Relaxation rate of a facilitated spin chain

In equilibrium the sites of an infinite chain independently hold 0 or 1, with probabilities 1/2 and 1/2. Site i is redrawn at rate 1 if at least one of the sets {i − 2, i − 1}, {i − 1, i + 1}, {i − 1, i + 2} and {i + 1, i + 2} holds only 1's, and is frozen otherwise. Bound the generator's gap Δ.

All bounds are rounded outwards (lower ones down, upper ones up). The percentage width comes from the printed bounds.

Minus the generator is H = Σhᵢ, where hᵢ = g(1 − average over site i), and the rate g depends on the context, which is written with a dot for that site. A site with 11 on its right is always mobile, so that string can spread to free any site, and only constants are invariant.

On 2 free sites (in parentheses) between fixed ones, the nonzero blocks of H are
00(00,01,10,11)11 (and 5 more with this spectrum): [[1,−1,0,0], [−1,2,0,−1], [0,0,1,−1], [0,−1,−1,2]]/2, characteristic polynomial x(x − 1)(2x² − 4x + 1), eigenvalues 0, (2 − √2)/2, 1, (2 + √2)/2
00(01,10,11)10 (and 3 more with this spectrum): [[1,0,−1], [0,1,−1], [−1,−1,2]]/2, eigenvalues 0, 1/2, 3/2
00(10,11)01 (and 1 more with this spectrum): [[1,−1], [−1,1]]/2, eigenvalues 0, 1
01(00,01,10,11)11 (and 1 more with this spectrum): [[2,−1,−1,0], [−1,2,0,−1], [−1,0,2,−1], [0,−1,−1,2]]/2, eigenvalues 0, 1 (×2), 2

On 3 free sites, the slowest blocks of H are
00(000,001,010,011,100,101,110,111)11 (and 1 more with this spectrum): [[1,−1,0,0,0,0,0,0], [−1,2,0,−1,0,0,0,0], [0,0,1,−1,0,0,0,0], [0,−1,−1,3,0,0,0,−1], [0,0,0,0,2,−1,−1,0], [0,0,0,0,−1,2,0,−1], [0,0,0,0,−1,0,2,−1], [0,0,0,−1,0,−1,−1,3]]/2, characteristic polynomial x(x − 1)²(4x² − 8x + 1)(4x³ − 16x² + 17x − 4), eigenvalues 0, (2 − √3)/2, 0.329, 1 (×2), 1.26, …
11(000,001,010,011,100,101,110,111)00: [[1,0,0,0,−1,0,0,0], [0,1,0,0,0,−1,0,0], [0,0,1,0,0,0,−1,0], [0,0,0,1,0,0,0,−1], [−1,0,0,0,2,0,−1,0], [0,−1,0,0,0,2,0,−1], [0,0,−1,0,−1,0,3,−1], [0,0,0,−1,0,−1,−1,3]]/2, characteristic polynomial x(x − 1)(2x² − 4x + 1)(8x⁴ − 32x³ + 36x² − 12x + 1), eigenvalues 0, 0.125, (2 − √2)/2, 0.364, 1, …

Upper bounds. A test function Σₓe^(ikx)uₓ gives Δ ≤ f/S, its Dirichlet form over its variance, per site. Below, [w] is 1 where the string w occurs and 0 elsewhere. For u = [000000] at k = 0, f sums probability × rate × |change|² over one direction of each move that contributes: 00000(1→0)11 1/256 × 1/2 × 1; 11(1→0)00000 1/256 × 1/2 × 1. S is the Fourier sum of the covariances at all distances. The best few distinct bounds from each length of string, with k the best multiple of π/2 or π/3 for each u:
u | mean | covariance at distance 0, 1, … | k | S | f | Δ ≤
[0] | 1/2 | 1/4 | 0 | 1/4 | 9/64 | 9/16
[00] | 1/4 | 3/16, 1/16 | 0 | 5/16 | 5/64 | 1/4
[01] | 1/4 | 3/16, −1/16 | π | 5/16 | 3/16 | 3/5
[000] | 1/8 | 7/64, 3/64, 1/64 | 0 | 15/64 | 1/32 | 2/15
[001] | 1/8 | 7/64, −1/64, −1/64 | π/2 | 9/64 | 5/64 | 5/9
[0000] | 1/16 | 15/256, 7/256, 3/256, 1/256 | 0 | 37/256 | 1/64 | 4/37
[00000] | 1/32 | 31/1024, 15/1024, 7/1024, 3/1024, … | 0 | 83/1024 | 1/128 | 8/83
[000000] | 1/64 | 63/4096, 31/4096, 15/4096, 7/4096, … | 0 | 177/4096 | 1/256 | 16/177
Optimizing u on 2, 3, 7, 9 sites (2, 4, 64, 256 parameters, 0.5 s) gives Δ ≤ 0.236, 0.126, 0.0574, 0.0486 at k = 0.

Lower bounds. Let εₘ be the least nonzero level of m consecutive terms with the worst fixed boundary. Terms more than 2 apart commute, so their products are ≥ 0, and ‖h‖ ≤ 1. Squaring the block and adding its translates, as Knabe did, then gives Δ ≥ (mεₘ − 2²)/(m − 2), which no length below makes positive. More flexibly, a semidefinite program makes Σᵢⱼhᵢhⱼ/(m − |i − j|) − γΣhᵢ/m + Y⊗1 − 1⊗Y ≥ 0 on the block, where Y acts on the excited states of m − 1 terms, within each class of strings that they connect. Over all translates Y cancels and only distant products are missing, so H² ≥ γH and Δ ≥ γ.
m | largest matrix | εₘ ≥ | that boundary | unknowns in Y | γ | seconds
3 | 8 | 0.1254 | 11…00 | 62 | fails (≈ −0.39) | 0.05
4 | 16 | 0.0753 | 11…00 | 333 | fails (≈ −0.11) | 0.1
5 | 32 | 0.0539 | 11…00 | 1551 | fails (≈ −0.0036) | 2
6 | 64 | 0.0414 | 11…00 | 6840 | 0.00962 | 58
7 | 128 | 0.0341 | 11…00 | – | not run | 0.08
8 | 256 | 0.0296 | 11…00 | – | not run | 0.4

What mattered at m = 6. Each version of that inequality is limited by a worst block state (uncertified), whose products at distance 0, 1, … add up to about the best γ, in units of its energy. With Y = 0 it has 18, 26, 22, 21, 7, 6% of its energy on successive terms (averaged over degenerate states), whereas Y forces equal shares.
version | % of its energy in the leading contexts | products by distance | γ
Y = 0 | 00·11: 64, 10·11: 11, 01·01: 8, 01·11: 5, the rest: 12 | 1.000, −0.494, −0.821, 0.057, 0.013, 0.001 | none
no products beyond distance 2 | 11·00: 32, 00·11: 32, 01·10: 13, 11·10: 9, the rest: 14 | 1.000, −0.552, −0.616 | none
full | 00·11: 41, 11·00: 35, 11·01: 5, 11·10: 5, the rest: 14 | 1.0000, −0.5401, −0.5087, 0.0507, 0.0074, 0.0004 | 0.00962

So 0.00962 ≤ Δ ≤ 0.0486, a width of 80% of the upper bound.